Relaxation rate of a facilitated spin chain

In equilibrium the sites of an infinite chain independently hold 0 or 1, with probabilities 1/3 and 2/3. Site i is redrawn at rate 1 if at least one of the sets {i + 1}, {i − 1, i + 2}, {i − 1, i + 3} and {i + 2, i + 3} holds only 1's, and is frozen otherwise. Bound the generator's gap Δ.

All bounds are rounded outwards (lower ones down, upper ones up). The percentage width comes from the printed bounds, as does the percentage after “at least”, which is rounded down.

Minus the generator is H = Σhᵢ, where hᵢ = g(1 − average over site i), and the rate g depends on the context, which is written with a dot for that site. A site with 111 on its right is always mobile, so that string can spread to free any site, and only constants are invariant.

On 2 free sites (in parentheses) between fixed ones, the nonzero blocks of H are
0(00,01,10,11)011 (and 3 more with this spectrum): [[2,−2,0,0], [−1,3,0,−2], [0,0,2,−2], [0,−1,−1,2]]/3, characteristic polynomial x(x − 1)(3x² − 6x + 2), eigenvalues 0, (3 − √3)/3, 1, (3 + √3)/3
0(00,01,10,11)110 (and 6 more with this spectrum): [[4,−2,−2,0], [−1,3,0,−2], [−1,0,3,−2], [0,−1,−1,2]]/3, eigenvalues 0, 1 (×2), 2
0(01,11)000 (and 1 more with this spectrum): [[2,−2], [−1,1]]/3, eigenvalues 0, 1
0(01,10,11)001 (and 2 more with this spectrum): [[2,0,−2], [0,2,−2], [−1,−1,2]]/3, eigenvalues 0, 2/3, 4/3

On 3 free sites, the slowest blocks of H are
0(000,001,010,011,100,101,110,111)011: [[2,−2,0,0,0,0,0,0], [−1,3,0,−2,0,0,0,0], [0,0,4,−2,0,0,−2,0], [0,−1,−1,4,0,0,0,−2], [0,0,0,0,4,−2,−2,0], [0,0,0,0,−1,3,0,−2], [0,0,−1,0,−1,0,4,−2], [0,0,0,−1,0,−1,−1,3]]/3, characteristic polynomial x(x − 1)(81x⁶ − 648x⁵ + 2043x⁴ − 3216x³ + 2622x² − 1020x + 140), eigenvalues 0, 0.286, 0.742, 1, 1.23, …
0(001,011,101,111)000: [[2,−2,0,0], [−1,3,0,−2], [0,0,2,−2], [0,−1,−1,2]]/3, characteristic polynomial x(x − 1)(3x² − 6x + 2), eigenvalues 0, (3 − √3)/3, 1, (3 + √3)/3
0(001,010,011,100,101,110,111)010: [[2,0,−2,0,0,0,0], [0,4,−2,0,0,−2,0], [−1,−1,4,0,0,0,−2], [0,0,0,2,0,−2,0], [0,0,0,0,2,0,−2], [0,−1,0,−1,0,4,−2], [0,0,−1,0,−1,−1,3]]/3, characteristic polynomial x(3x − 4)(3x² − 6x + 2)(27x³ − 99x² + 96x − 26), eigenvalues 0, (3 − √3)/3, 0.467, 0.893, 4/3, …

A short certificate, checked exactly, is M = 0.17{h₁,h₂} + 0.2{h₂,h₃} + 0.63{h₃,h₄} + 0.45{h₁,h₃} + 0.55{h₂,h₄} + {h₁,h₄} + ΣᵢΣ_P aᵢ(P) Pᵢ ≥ 0, where h = ΣP, with one projector P for each context:
context | a₁, a₂, a₃, a₄ | 1 − Σa
0·011 | 0.5, 0.4, −0.45, 0.42 | 0.13
0·100 | 0.1, 0.1, 0.2, 0.47 | 0.13
0·101 | −0.1, 0.13, 0.4, 0.44 | 0.13
0·110 | 0.1, 0.05, 0.35, 0.37 | 0.13
0·111 | 0.2, −0.25, 0.6, 0.32 | 0.13
1·001 | 1.05, −0.5, 0.18, 0.14 | 0.13
1·010 | −0.05, 0.6, −0.25, 0.57 | 0.13
1·011 | 0.25, 0.8, −0.4, 0.22 | 0.13
1·100 | 0.01, 0.1, 0.5, 0.26 | 0.13
1·101 | 0.3, −0.1, 0.4, 0.27 | 0.13
1·110 | 0.05, 0, 0.4, 0.42 | 0.13
1·111 | −0.15, 0.2, 0.3, 0.52 | 0.13
The anticommutators have total weight 1 at each distance up to 3, as in H², and farther terms commute and have products ≥ 0. So the translates of M add up to at most H² − 0.13H, and Δ ≥ 0.13.

Upper bounds. A test function Σₓe^(ikx)uₓ gives Δ ≤ f/S, its Dirichlet form over its variance, per site. Below, [w] is 1 where the string w occurs and 0 elsewhere. For u = [000000] at k = 0, f sums probability × rate × |change|² over one direction of each move that contributes: 00000(1→0)011 8/19683 × 1/3 × 4; 00000(1→0)1 4/2187 × 1/3 × 1; 10000(1→0)011 16/19683 × 1/3 × 1. S is the Fourier sum of the covariances at all distances, and both come from unrounded values. The best few distinct bounds from each length of string, with k the best multiple of π/2 or π/3 for each u:
u | mean | covariance at distance 0, 1, … | k | S | f | Δ ≤
[0] | 1/3 | 2/9 | 0 | 2/9 | 148/729 | 74/81
[00] | 1/9 | 8/81, 2/81 | 0 | 4/27 | 100/729 | 25/27
[10] | 2/9 | 14/81, −4/81 | π | 22/81 | 208/729 | 104/99
[000] | 1/27 | 26/729, 8/729, 2/729 | 0 | 46/729 | 4/81 | 18/23
[101] | 4/27 | 92/729, −16/729, 8/729 | π | 140/729 | 16/81 | 36/35
[0000] | 1/81 | 80/6561, 26/6561, 8/6561, 2/6561 | 0 | 152/6561 | 28/2187 | 21/38
[00000] | 1/243 | 242/59049, 80/59049, 26/59049, 8/59049, … | 0 | 158/19683 | 28/6561 | 42/79
[000000] | 1/729 | 0.00137, 0.000455, 80/531441, 26/531441, … | 0 | 1444/531441 | 28/19683 | 189/361
Optimizing u on 2, 3, 7, 9 sites (2, 4, 64, 256 parameters, 0.7 s) gives Δ ≤ 0.856, 0.728, 0.377, 0.345 at k = 0.

Lower bounds. Let εₘ be the least nonzero level of m consecutive terms with the worst fixed boundary. Terms more than 3 apart commute, so their products are ≥ 0, and ‖h‖ ≤ 1. Squaring the block and adding its translates, as Knabe did, then gives Δ ≥ (mεₘ − 3²)/(m − 3), which no length below makes positive. More flexibly, a semidefinite program makes Σᵢⱼhᵢhⱼ/(m − |i − j|) − γΣhᵢ/m + Y⊗1 − 1⊗Y ≥ 0 on the block, where Y acts on the excited states of m − 1 terms, within each class of strings that they connect. Over all translates Y cancels and only distant products are missing, so H² ≥ γH and Δ ≥ γ.
m | largest matrix | εₘ ≥ | that boundary | unknowns in Y | γ | seconds
4 | 16 | 0.2837 | 0…011 | 366 | 0.244 | 0.2
5 | 32 | 0.2704 | 0…011 | 1586 | 0.273 | 3
6 | 64 | 0.2614 | 0…011 | 6594 | 0.277 | 66
7 | 128 | 0.2570 | 0…011 | – | not run | 0.2
8 | 256 | 0.2545 | 0…011 | – | not run | 0.6

What mattered at m = 5. Each version of that inequality is limited by a worst block state (uncertified), whose products at distance 0, 1, … add up to about the best γ, in units of its energy. With Y = 0 it has 10, 9, 4, 51, 26% of its energy on successive terms, whereas Y forces equal shares.
version | % of its energy in the leading contexts | products by distance | γ
Y = 0 | 0·101: 51, 0·011: 29, 1·001: 13, 0·110: 3, the rest: 4 | 1.000, −0.448, −0.007, −0.685, 0.020 | none
no products beyond distance 3 | 0·011: 39, 0·101: 23, 0·111: 16, 0·110: 9, the rest: 13 | 1.000, −0.211, −0.381, −0.158 | 0.250
full | 0·011: 39, 0·101: 23, 0·111: 16, 0·110: 9, the rest: 13 | 1.000, −0.196, −0.396, −0.147, 0.013 | 0.273

So 0.277 ≤ Δ ≤ 0.345, a width of 20% of the upper bound. The level ε₈ ≤ 0.2546, with 1, 2, 3, 6, 12, 11, 46, 19% of its energy on successive terms, lies at least 8.0% below Δ: the ends put it inside the bulk gap.